Moment hierarchy for the spin-3/2 Heisenberg model on the line graph of the martini lattice, J = (0.5, 0.5, 1)

Spins 3/2 sit on the infinite line graph of the martini lattice (a site on each of its bonds, with two sites joined if those bonds meet). Its 2D cell has six sites (A1 to A3, B1 to B3), and A2(1,−1) is A2 shifted by (1,−1) cells. Each cell's twelve bonds form three symmetry classes:
class 1, J₁ = 0.5: A1–B1, A1–B2, A2–B1, A2–B3, A3–B2, A3–B3 (making hexagons)
class 2, J₂ = 0.5: B1–B2, B1–B3, B2–B3 (making triangles)
class 3, J₃ = 1: A1–A2(1,−1), A1–A3(0,−1), A2–A3(−1,0) (making triangles)
H = Σ J Sᵢ·Sⱼ counts each bond once, with ħ = 1. Bound the ground-state energy per site, e.

Bounds and proved ranges are rounded outwards (lower ends down, upper ends up). Gaps and percentages come from the printed numbers.

Let c₁, c₂, c₃ be the means of ⟨S·S⟩ over each class. Then e = 0.5 c₁ + 0.25 c₂ + 0.5 c₃. Adding angular momenta shows 3c₃ ≥ −21/4 on a triangle (A1, A3(0,−1), A2(1,−1)) and 2c₁ + c₂ ≥ −21/4 on a triangle (A1, B1, B2). Multiplying by 1/6 and 0.25 and summing gives e ≥ −2.1875.

Any state bounds e from above. These repeat a unit along the given cell vectors, perhaps with commuting or disjoint gates on top, so that interval arithmetic can evaluate them on the infinite lattice.
optimized unit | repeated by | e ≤
six unentangled spins | (1,0) (0,1) | −1.4062
six spins with 12 commuting gates exp(−iθSᶻSᶻ), one a bond, in local axes | (1,0) (0,1) | −1.6585
two 6-site clusters | (1,0) (1,−2) | −1.6788
one 6-site cluster joined by two 2-site gates | (1,0) (0,1) | −1.7253

The matrix ⟨P†Q⟩ over any list of operators is positive semidefinite in every state. A ground state averaged over symmetries keeps its energy, so entries can be equated under translations and 6 point operations, and many vanish or coincide by spin symmetries and time reversal. Optimizing over the remaining entries, or moments, is a semidefinite program, whose dual certificate is verified in interval arithmetic. Lists are centred on A1 and B1, with 1 included, and reach is the sum of an operator's sites' distances from the centre, in bonds. For example, with A1, B1, A3(0,−1) as sites 0 to 2, the matrix's real part, summed over components, includes
P \ Q | S₀ | S₁ | S₂ | iS₀×S₁ | iS₀×S₂
S₀ | 15/4 | c₁ | c₃ | −c₁ | −c₃
S₁ | c₁ | 15/4 | ⟨S₁·S₂⟩ | c₁ | 0
S₂ | c₃ | ⟨S₁·S₂⟩ | 15/4 | 0 | c₃
iS₀×S₁ | −c₁ | c₁ | 0 | 225/16 − c₁ − ⟨(S₀·S₁)²⟩ | (15/4)⟨S₁·S₂⟩ − Re⟨(S₀·S₁)(S₀·S₂)⟩
iS₀×S₂ | −c₃ | 0 | c₃ | (15/4)⟨S₁·S₂⟩ − Re⟨(S₀·S₁)(S₀·S₂)⟩ | 225/16 − c₃ − ⟨(S₀·S₂)²⟩

rung | operators added (how many at each centre) | moments | e ≥ | relative gap to −1.7253 | uncertified c₁, c₂, c₃ | seconds
1 | Sᵢ to reach 1 (5+5) | 7 | −2.3438 | 36% | −1.88, −1.87, −1.88 | <0.1
2 | Sᵢ to reach 4 (38+36) | 78 | −2.3438 | 36% | −1.88, −1.87, −1.88 | <0.1
3 | Sᵢ·Sⱼ on bonds to reach 6 (36+30) | 211 | −2.3438 | 36% | −1.88, −1.87, −1.88 | <0.1
4 | Sᵢ×Sⱼ on bonds to reach 6 (36+30) | 454 | −1.9454 | 13% | −1.59, −1.36, −1.62 | 0.1
5 | rank-2 SᵢSⱼ on bonds to reach 6 (36+30) | 454 | −1.9454 | 13% | −1.59, −1.36, −1.62 | 0.2
6 | products of spins two steps apart to reach 3 (51+42) | 1032 | −1.9331 | 12% | −1.59, −1.32, −1.62 | 0.6
7 | three-spin products to reach 2 (24+24) | 1375 | −1.8844 | 9.2% | −1.51, −1.35, −1.58 | 0.9
8 | Sᵢ·Sⱼ on bonds to reach 8 (62+61); Sᵢ×Sⱼ on bonds to reach 8 (62+61); rank-2 SᵢSⱼ on bonds to reach 8 (62+61); products of spins two steps apart to reach 5 (108+102); three-spin products to reach 5 (108+92) | 4394 | −1.8678 | 8.3% | −1.49, −1.32, −1.58 | 23
Rank 2 is the symmetric traceless part of the tensor product, and pairs two steps apart get all three products. Three-spin products live on connected triples, as Sᵢ(Sⱼ·Sₖ) and Sᵢ·(Sⱼ×Sₖ). The levels of a triangle require 3c₃ ≥ −5.25, but rungs 1, 2 and 3 have −5.64, −5.64 and −5.64. Rung 4 has −4.86.

Starting from rung 7's −1.8844, each group of operators is either dropped or extended by one shell, and the extensions' gains were used to choose rung 8:
operators | e ≥ if dropped | next reach (how many) | moments | e ≥ if extended
Sᵢ | −1.9216 | 5 (59+53) | 1669 | −1.8843
Sᵢ·Sⱼ on bonds | −1.9002 | 7 (52+50) | 1537 | −1.8843
Sᵢ×Sⱼ on bonds | −1.9313 | 7 (52+50) | 1698 | −1.8825
rank-2 SᵢSⱼ on bonds | −1.8844 | 7 (52+50) | 1860 | −1.8844
products of spins two steps apart | −1.8924 | 4 (84+78) | 1774 | −1.8814
three-spin products | −1.9331 | 3 (56+56) | 1780 | −1.8720
Dropping three-spin products costs most, 0.0487 or 31% of that rung's gap. Of the extensions that were run, that of three-spin products gains most, 0.0124 or 7.8% of that rung's gap.

Rung 8 raises the −2.1875 worked out above to −1.8678, with a separate certificate that isn't printed. So −1.8678 ≤ e ≤ −1.7253, which is 0.3191 to 0.4616 below the unentangled state's −1.4062. Minimizing and maximizing a mean under rung 7 and e ≤ −1.7253 bounds it too.
symmetry-averaged mean | rung 8, uncertified | best trial state | proved range
c₁ | −1.494 | −1.197 | −2.354 to −0.757
c₂ | −1.318 | −1.403 | −1.793 to 0.564
c₃ | −1.582 | −1.552 | −1.806 to −1.117
S·S on A1–B3 (2 steps) | 1.546 | not run | ≥ −1.026
S·S on A1–B3(0,−1) (2 steps) | 0.585 | not run | −1.317 to 2.192
S·S on A1–B1(0,−1) (3 steps) | −0.748 | not run | −1.592 to 0.932
S·S on A1–A2(1,0) (3 steps) | 0.136 | not run | not run
S·S on A1–B1(1,0) (4 steps) | −0.109 | not run | not run

At other values of the spin S, rung 7 and a state with commuting gates, its repeating unit and angles chosen afresh for each row, give these bounds, beside the rung's uncertified means, all divided by S²:
S | e/S² ≥ | e/S² ≤ | relative gap | c₁ | c₂ | c₃ | S·S on A1–B3
1/2 | −1.1818 | −0.9999 | 18% | −0.90 | −0.97 | −0.98 | 0.68
1 | −0.9454 | −0.7931 | 19% | −0.74 | −0.69 | −0.81 | 0.71
2 | −0.7836 | −0.7090 | 11% | −0.64 | −0.56 | −0.65 | 0.77
5/2 | −0.7513 | −0.6922 | 8.5% | −0.61 | −0.54 | −0.62 | 0.79
3 | −0.7298 | −0.6809 | 7.2% | −0.60 | −0.52 | −0.60 | 0.81